Temple and Schur bounds for Mn₃Cr₂ as an edge-capped cubane

Sites 1, 3, 4 are Mn²⁺ (s = 5/2); sites 2, 5 are Cr³⁺ (s = 3/2). H = Σ J Sᵢ·Sⱼ over 8 bonds (model values, cm⁻¹):
J = 12 on 1–5
J = 8 on 1–2, 2–3, 2–4
J = 4 on 2–5
J = 1 on 1–3, 1–4, 3–4
Bound E(S), the lowest energy of total spin S, and find the ground state's spin.

Bounds are rounded outwards (lower ones down, upper ones up), and the squared elements w and the terms of Schur's sum are rounded up. Errors and differences come from the printed numbers.

With S(…) summing spins, H is H₀ = 12 S₁·S₅ + S(1,5)·S₄ + S(1,4,5)·S₃ + 8 S(1,3,4,5)·S₂ plus V = −4 S₂·S₅ − S₃·S₅ − S₄·S₅. If S(1,5), S(1,4,5) and S(1,3,4,5) have spins a, b and c, H₀ has Kambe's levels ε = 5.5 a(a+1) − 3.5 c(c+1) + 4 S(S+1) − 98.75. Piece by piece,
  −4 S₂·S₅ ≥ −4×(3/2)×(3/2) = −9
  −S₃·S₅ ≥ −(5/2)×(3/2) = −3.75
  −S₄·S₅ ≥ −(5/2)×(3/2) = −3.75
So V ≥ −9 − 3.75 − 3.75 = −16.5.

By Weyl, a sector's nth level is at least its nth ε − 16.5; ρ is this bound for n = 2. Its first Kambe state has ⟨H⟩ = η ≥ E, where each bond of V adds J × projection factors × the dot product of the groups it joins. V's squared elements w to other states follow from 6j symbols, and only nonzero ones are listed. Temple gives E ≥ η − Σw/(ρ − η) if η < ρ. The Schur complement gives E ≥ L if L < ρ and Σ w/(ε − 16.5 − L) ≤ η − L.

S = 9/2, 61 multiplets: (a, b, c) = (1, 7/2, 6) at ε = −135.75, (2, 7/2, 6) at −113.75, (2, 9/2, 6) at −113.75, (1, 5/2, 5) at −93.75, …
  η = −135.75 − 4×(−1/8)×(−21/2) − 1×(−3/14)×(35/4) − 1×(−3/4)×(5/2) = −137.25, and ρ = −130.25.
  To (1, 5/2, 5) at −93.75: w = 4²×5265/9856 < 8.5471
  To (1, 7/2, 5) at −93.75: w = 4²×1755/19712 < 1.4246
  To (2, 5/2, 5) at −71.75: w = 4²×351/2816 < 1.9944
  To (2, 7/2, 5) at −71.75: w = 4²×195/2816 < 1.108
  To (2, 9/2, 5) at −71.75: w = 4²×21/2816 < 0.11932
  Temple: E ≥ −137.25 − 13.19342/7 ≥ −139.135.
  Schur: L = −137.679 works, as 8.5471/27.429 + 1.4246/27.429 + 1.9944/49.429 + 1.108/49.429 + 0.11932/49.429 ≤ 0.31161 + 0.05194 + 0.04035 + 0.02242 + 0.00242 = 0.42874 ≤ 0.429.

S = 7/2, 68 multiplets: (a, b, c) = (1, 5/2, 5) at ε = −129.75, (1, 7/2, 5) at −129.75, (2, 5/2, 5) at −107.75, (2, 7/2, 5) at −107.75, …
  η = −129.75 − 4×(−3/70)×(−9) − 1×(−3/35)×(25/4) − 1×(−3/4)×(−1), between −131.5072 and −131.5071. The lowest ε is degenerate, so Weyl's E ≥ −146.25 stands.

S = 5/2, 66 multiplets: (a, b, c) = (1, 3/2, 4) at ε = −122.75, (1, 5/2, 4) at −122.75, (1, 7/2, 4) at −122.75, (2, 3/2, 4) at −100.75, …
  η = −122.75 − 4×(9/80)×(−15/2) − 1×(3/10)×(15/4) − 1×(−3/4)×(−7/2) = −123.125. The lowest ε is degenerate, so Weyl's E ≥ −139.25 stands.

S = 11/2, 48 multiplets: (a, b, c) = (2, 9/2, 7) at ε = −118.75, (1, 7/2, 6) at −91.75, (3, 9/2, 7) at −85.75, (3, 11/2, 7) at −85.75, …
  η = −118.75 − 4×(1/42)×(−12) − 1×(1/27)×(45/4) − 1×(1/12)×5 = −9949/84, between −118.440477 and −118.440476, and ρ = −108.25.
  To (1, 7/2, 6) at −91.75: w = 4²×891/416 < 34.2693
  To (3, 9/2, 7) at −85.75: w = (−24×4 + 35×1 + 77×1)²×40/33957 < 0.301558
  To (3, 11/2, 7) at −85.75: w = (−3×4 + 14×1)²×320/11319 < 0.113085
  To (2, 7/2, 6) at −69.75: w = 4²×275/26208 < 0.167888
  To (2, 9/2, 6) at −69.75: w = 4²×275/91728 < 0.047968
  To (3, 7/2, 6) at −36.75: w = 4²×176/5733 < 0.491192
  To (3, 9/2, 6) at −36.75: w = 4²×1000/40131 < 0.398695
  To (3, 11/2, 6) at −36.75: w = 4²×16/4459 < 0.057412
  Temple: E ≥ −118.440477 − 35.847098/10.190476 ≥ −121.959.
  Schur: L = −121.141 works, as 34.2693/12.891 + 0.301558/18.891 + 0.113085/18.891 + 0.167888/34.891 + 0.047968/34.891 + 0.491192/67.891 + 0.398695/67.891 + 0.057412/67.891 ≤ 2.65839 + 0.015964 + 0.005987 + 0.004812 + 0.001375 + 0.007236 + 0.005873 + 0.000846 = 2.700483 ≤ 2.700523.

Diagonalization certifies −137.53099 ≤ E(9/2) ≤ −137.53098. Errors from that upper end, relative to η − E ≈ −137.25 + 137.53098 = 0.28098, with Schur and Ritz keeping the lowest Kambe states exactly:
  Weyl: ≥ −152.25 (5238%)
  Temple: ≥ −139.135 (571%)
  1 state: ≥ −137.679 (53%), ≤ −137.25 (100%)
  3 states: ≥ −137.691 (57%), ≤ −137.250 (100%)
  5 states: ≥ −137.546 (5.3%), ≤ −137.488 (15%)
  11 states: ≥ −137.53140 (0.15%), ≤ −137.5293 (0.60%)
  18 states: ≥ −137.53117 (0.068%), ≤ −137.53016 (0.29%)
Schur's bound holds at every size, but need not rise with it.

For other spins Weyl gives E(3/2) ≥ −131.25 from (1, 3/2, 3), E(1/2) ≥ −122.25 from (1, 3/2, 2), E(13/2) ≥ −106.25 from (3, 11/2, 8), and no less for the rest. That leaves S = 5/2, 7/2 and 9/2 open. With every sector diagonalized, E(9/2) ≤ −137.53098 and any other spin has E ≥ −132.4576, so 9/2 is lowest, by at least 5.07338 cm⁻¹.